Young-diagram inequalities for the SU(3) twisted triangular tube

For each n ∈ ℤ, the sites aₙ, bₙ and cₙ have three states (colours), P swaps two sites, and

H = Σₙ [4 [P(aₙ, bₙ) + P(bₙ, cₙ) + P(aₙ, cₙ)] + 3 [P(aₙ, aₙ₊₁) + P(bₙ, bₙ₊₁) + P(cₙ, cₙ₊₁) + P(aₙ, bₙ₊₁) + P(bₙ, cₙ₊₁) + P(cₙ, aₙ₊₁)]].

Bound the ground-state energy per cell, e, in exact rationals.

Bounds and percentage ranges are rounded outwards (lower ends down, upper ends up). The gap and percentages come from the printed bounds.

Averaged over n, let x = ⟨P(aₙ, bₙ) + P(aₙ, cₙ) + P(bₙ, cₙ)⟩/3, y = ⟨P(aₙ, aₙ₊₁) + P(bₙ, bₙ₊₁) + P(cₙ, cₙ₊₁)⟩/3 and z = ⟨P(aₙ, bₙ₊₁) + P(bₙ, cₙ₊₁) + P(cₙ, aₙ₊₁)⟩/3, so that e = 12x + 9y + 9z. A block here is two groups of sites, with one coupling inside each and one between them. The sum P(A) of all swaps in a group equals Σ(column − row) over the boxes of its Young diagram, which has at most three rows and is written by row lengths. The swaps across are P(A; B) = P(A ∪ B) − P(A) − P(B), and α⊗β → γ gives the diagrams of A, B and A ∪ B. A block's lowest level, averaged over its images under the lattice's symmetries, is a linear inequality on the means, and a linear program combines these.

Single bonds give x ≥ −1, y ≥ −1 and z ≥ −1, so e ≥ −12 − 9 − 9 = −30. Such blocks of three gain nothing in x, y and z alone.

Blocks of four sites:
- P(a₁, c₁; b₁, a₂) is least for [11]⊗[2] → [211], at −2 + 1 − 1 = −2, tied with [2]⊗[11] → [211] and [2]⊗[2] → [22], so 2x + y + z ≥ −2 (the last optimum had −4).
- P(c₁, a₃; a₂, c₂) is least for [11]⊗[2] → [211], at −2 + 1 − 1 = −2, tied with [2]⊗[11] → [211] and [2]⊗[2] → [22], so y + z ≥ −1 (was −2).
Then e = 6(2x + y + z) + 3(y + z) ≥ −12 − 3 = −15. An optimal point is x = −1/2, y = −1/2, z = −1/2.

Blocks of five sites:
- 2P(c₁, b₂, a₃; a₂, c₂) + P(a₂, c₂) is least for [21]⊗[2] → [221], at 2(−2 − 0 − 1) + 1 = −5, tied with [3]⊗[11] → [311], so 5x + 4y + 4z ≥ −5 (was −13/2).
Then e = (2x + y + z) + 2(5x + 4y + 4z) ≥ −2 − 10 = −12. An optimal point is x = −1, y = 0, z = 0. Such blocks of six gain nothing in x, y and z alone.

All two-group blocks of up to six among nine consecutive sites (ordered a₁, b₁, c₁, a₂, …), with 9 unknowns, stay at −12.

From above, take products of antisymmetrized blocks. A swap is −1 inside one, and between blocks its mean is the chance of equal colours. Periods of 1, 2, 3 and 4 cells were searched.
- Single sites, repeated every three cells: give colour 1 to a₁, c₂, b₃, colour 2 to b₁, a₂, c₃ and colour 3 to c₁, b₂, a₃. Then x = 0, y = 0 and z = 0, so e ≤ 0.
- Pairs, repeated every three cells: antisymmetrize a₁c₁ in colours {1, 2}, b₂c₂ in colours {1, 2} and a₃b₃ in colours {1, 2}; give colour 3 to b₁, a₂, c₃. Then x = (6×0 − 3×1)/9 = −1/3, y = (6×0 + 3×1/2)/9 = 1/6 and z = (6×0 + 3×1/2)/9 = 1/6, so e ≤ −1.
- Up to three sites, repeated every cell: antisymmetrize a₁b₁c₁ in a singlet. Then x = −1, y = 1/3 and z = 1/3, so e ≤ −6.

Numerically, weighted clusters of 9 sites certify e ≥ −10.236 (5 s for the best cluster tried), and a matrix-product state of bond dimension 32 certifies e ≤ −9.030 (7 s). The gap between the rational bounds −12 and −6 is 6.00, about 32% of the best upper bound's depth below the infinite-temperature energy of 10. By the numerical bounds, the rational lower bound's own error is 29 to 50% of that gap.

The matrix-product state has x = −0.6671, y = −0.0624 and z = −0.0514 (uncertified). Its excess over −12, which includes its own error, is the sum of each inequality's slack times its multiplier:

inequality | slack | multiplier | product
2x + y + z ≥ −2 | 0.5520 | 1 | 0.5520
5x + 4y + 4z ≥ −5 | 1.2093 | 2 | 2.4186

These products, from the rounded means, add up to 2.9706.

With coupling J on the y and z bonds, e = 12x + 3Jy + 3Jz. Other blocks then matter too:
- P(a₁, c₁, b₂, a₃, b₃; a₂) is least for [32]⊗[1] → [321], at 0 − 2 = −2, tied with [41]⊗[1] → [411], so x + 2y + 2z ≥ −2.

J | optimal x, y, z | e ≥
0 to 16/5 | −1, 0, 0 | −12
16/5 to 8 | −1/3, −1/3, −1/2 | −4 − (5/2)J
8 to 16 | 0, 0, −1 | −3J